A ground-state bootstrap for the fully frustrated transverse-field Ising ladder

Each cell n ∈ ℤ has two spins ½, with Pauli matrices (Xₙ, Yₙ, Zₙ) and (X′ₙ, Y′ₙ, Z′ₙ), and

H = Σₙ [−XₙXₙ₊₁ + X′ₙX′ₙ₊₁ − 1.5 XₙX′ₙ − 0.25 (Zₙ + Z′ₙ)].

Without a trial state, bound ⟨XₙXₙ₊₁⟩ and the energy per cell, e, in every translation-invariant ground state.

Bounds are rounded outwards (lower ones down, upper ones up). Widths and percentages come from the printed bounds.

A ground state is stationary and no local operator A can lower its energy, so ⟨[H, A]⟩ = 0 and ⟨A†[H, A]⟩ ≥ 0. For example,

[H, Xₙ] = 2i(−0.25Yₙ),
[H, Zₙ] = 2i(1.5YₙX′ₙ + Xₙ₋₁Yₙ + YₙXₙ₊₁),
[H, X′ₙ] = 2i(−0.25Y′ₙ),
[H, Z′ₙ] = 2i(1.5XₙY′ₙ − X′ₙ₋₁Y′ₙ − Y′ₙX′ₙ₊₁).

A semidefinite program over locally translation-invariant density matrices on five spins (ordered 1, 1′, 2, …) gives only ⟨XₙXₙ₊₁⟩ ≥ −1. Each line adds one equation, or the real part of one inequality, rescaled and with its strings translated to the origin. It was picked for its gain and brevity, from up to 12 violated ones tried at that step. Its value at the previous optimum and the program's new bound follow.
- A = 2Z₁ − iY₁X′₁: ⟨Z₁ + Z′₁ + 30X₁X′₁ − 16X′₁X₂ + 40X₁X₂ − 16X₁X′₂⟩ ≥ 24 (was −40.00), and now ⟨XₙXₙ₊₁⟩ ≥ −0.824.
- A = X′₁ − X₂ − 2iY₂: ⟨5Z₁ + Z′₁ + 24X₁X′₁ + 2X′₁X₂ + 2Y′₁Y₂ + 32X₁X₂ − 8X₁X′₁Z₂ − 12X′₁Z₂X′₂ − 8X′₁Z₂X₃⟩ ≥ 4 (was −6.09), and now ⟨XₙXₙ₊₁⟩ ≥ −0.636.
- A = 2X₁ + iY₁: ⟨5Z₁ + 6X₁X′₁ + 8X₁X₂⟩ ≥ 4 (was 0.87), and now ⟨XₙXₙ₊₁⟩ ≥ −0.477.
- A = Y₁X₂: ⟨4Z₁ − X₁X₂ + Y₁Y₂ + 6Z₁X′₁X₂ + 4X₁Z₂X₃⟩ = 0 (was 1.68), and now ⟨XₙXₙ₊₁⟩ ≥ −0.438.

Starting afresh from ⟨XₙXₙ₊₁⟩ ≤ 1:
- A = Y₁X₂: ⟨4Z₁ − X₁X₂ + Y₁Y₂ + 6Z₁X′₁X₂ + 4X₁Z₂X₃⟩ = 0 (was −1.00), and now ⟨XₙXₙ₊₁⟩ ≤ 0.996.
- A = 2X′₁ + 2iY′₁ + X₁Z′₁: ⟨Z₁ − 4Z′₁ + 28X₁X′₁ − 2Y₁Y′₁ − 16X′₁X₂ − 40X′₁X′₂ − 16X₁X′₂ + 8X′₁X₂Z′₂ + 8X₁Z′₁X′₂⟩ ≥ −16 (was −43.86), and now ⟨XₙXₙ₊₁⟩ ≤ 0.995.
- A = Z₁Y′₁X₂: ⟨4Y₁Y′₁ + Z₁X′₁X₂ − Z₁Y′₁Y₂ + 4Z₁Z′₁X₂X′₂ + 4X′₁Z₂Z′₂X₃ + 4X₁Y₂Y′₂X₃⟩ = 0 (was 0.39), and still ⟨XₙXₙ₊₁⟩ ≤ 0.995.
- A = X₁Y₂X′₂X₃: ⟨4Z₁X′₁X₂ + 4X₁Z₂X′₂ + 6X₁Z₂X₃ − X₁X₂X′₂X₃ + X₁Y₂X′₂Y₃ + X₁Y₂Y′₂X₃ + Y₁Y₂X′₂X₃⟩ = 0 (was 0.30), and now ⟨XₙXₙ₊₁⟩ ≤ 0.988.

Starting afresh from e ≤ 2.098:
- A = Z₁X′₁ + 3iZ₁Y′₁: ⟨5Z′₁ + 3X₁X′₁ + 40X₁X₂ − 36X′₁X′₂ − 12X₁Z′₁X₂ − 12X₁X₂Z′₂⟩ ≥ 3 (was −78.49), and now e ≤ 1.571.
- A = Y′₁ + 2iX₁Z′₁: ⟨4Z₁ + Z′₁ + 30X₁X′₁ + 16X′₁X₂ − 40X′₁X′₂ + 16X₁X′₂⟩ ≥ 24 (was −97.14), and now e ≤ 1.388.
- A = Z₁ − iY₁X′₁: ⟨Z₁ + Z′₁ + 12X₁X′₁ − 8X′₁X₂ + 16X₁X₂ − 8X₁X′₂⟩ ≥ 12 (was −34.32), and now e ≤ −1.095.

The state may be averaged over complex conjugation and over the Pauli strings that commute with H, which settles many equations. With the remaining ones that fit the window (for single strings A within it), and the inequalities of all A on k adjacent spins, the bounds are as follows. Widths are those of e, relative to the estimate |e| ≈ 2.06704 from the trial state below.

spins | k | equations | ⟨XₙXₙ₊₁⟩ | e | width / |e| | time
4 | 1 | 2 | −0.468 to 0.996 | −2.122 to −0.571 | 75% | 0.1 s
5 | 2 | 16 | −0.099 to 0.972 | −2.0955 to −1.572 | 25% | 0.5 s
6 | 3 | 80 | 0.064 to 0.945 | −2.074 to −1.667 | 20% | 10 s

A matrix-product state of bond dimension 16 has ⟨XₙXₙ₊₁⟩ = 0.8985 and proves e ≤ −2.06704. On five spins:

conditions | ⟨XₙXₙ₊₁⟩
equations only | −0.990 to 0.990
equations, k = 1 | −0.167 to 0.981
equations, k = 2 | −0.099 to 0.972
e ≤ −2.06704 only | 0.595 to 1.000
equations, k = 2, e ≤ −2.06704 | 0.721 to 0.928

The interval from commutators, of width 1.071, is 2.6 times wider than the one from the trial energy, of width 0.405. On five spins positivity alone gives e ≥ −2.0972, and commutators raise that to −2.0955, closing about 6% of its gap to −2.06704. Without a trial state, the best bounds are 0.064 ≤ ⟨XₙXₙ₊₁⟩ ≤ 0.945 and −2.074 ≤ e ≤ −1.667. They come from the first table's row for six spins. The programs' certificates are not printed.